Ground state of 6 logarithmic charges on the interval (0, 1) beside 2 fixed charges

6 classical unit charges move on the interval (0, 1), with the pair energy −ln|x − x′|. Each also has the energy U(x) = −ln|x| − (3/2) ln|x − 1|, from a charge 1 fixed at 0 and a charge 3/2 fixed at 1. Find the lowest energy E₀, and how close small clusters come to it from below.

Bounds are rounded outwards (lower ones down, upper ones up). Gaps come from the printed bounds.

With the order fixed, every term is convex, so the energy lies above its tangent plane and a stationary point is that sector's minimum. Following Stieltjes, let y = Π(x − x_i). The force on x_i from the other mobile charges is y″/(2y′), and must equal U′ = −1/x − (3/2)/(x − 1). So (x² − x)y″ + (5x − 2)y′ vanishes at all 6 zeros of y, and is a multiple of y. The leading power fixes the factor as 60.

The operator acts as x ↦ 5x − 2, x² ↦ 12x² − 6x, x³ ↦ 21x³ − 12x², x⁴ ↦ 32x⁴ − 20x³, x⁵ ↦ 45x⁵ − 30x⁴, x⁶ ↦ 60x⁶ − 42x⁵. Matching powers from the top, each coefficient is the one before times −14/5, −15/14, −20/39, −1/4, −6/55, −1/30, so y is proportional to the shifted Jacobi polynomial 715x⁶ − 2002x⁵ + 2145x⁴ − 1100x³ + 275x² − 30x + 1, with zeros at 0.057, 0.183, 0.358, 0.556, 0.746, 0.9.

The energy needs only symmetric functions. The discriminant Π(x_i − x_j)² is 2¹⁶·5⁻⁵·11⁻⁶·13⁻⁸, while |y(0)| = 5⁻¹·11⁻¹·13⁻¹ and |y(1)| = 2²·5⁻¹·11⁻¹·13⁻¹. So
E₀ = −11 ln 2 + 5 ln 5 + 5.5 ln 11 + 6.5 ln 13,
which lies between 30.283165 and 30.283166.

Cluster bounds, for comparison. Averaging over all subsets of m charges, E is 30/(m(m − 1)) times the mean energy of a subset in the weaker field tU, with t = (m − 1)/5. The same equation gives a subset's minimum. The last column is the gap per pair, relative to the unit coupling.
m | t | polynomial | best positions | minimum | factor | lower bound | gap
2 | 1/5 | 75x² − 70x + 7 | 0.114, 0.819 | 1.37289 | 15 | 20.593 | 65%
3 | 2/5 | 625x³ − 875x² + 315x − 21 | 0.086, 0.456, 0.859 | 5.11144 | 5 | 25.557 | 32%
4 | 3/5 | 1875x⁴ − 3500x³ + 2100x² − 440x + 22 | 0.072, 0.304, 0.612, 0.879 | 11.15452 | 5/2 | 27.886 | 16%
5 | 4/5 | 515625x⁵ − 1203125x⁴ + 1006250x³ − 362250x² + 52325x − 2093 | 0.063, 0.228, 0.456, 0.695, 0.891 | 19.53735 | 3/2 | 29.306 | 6.5%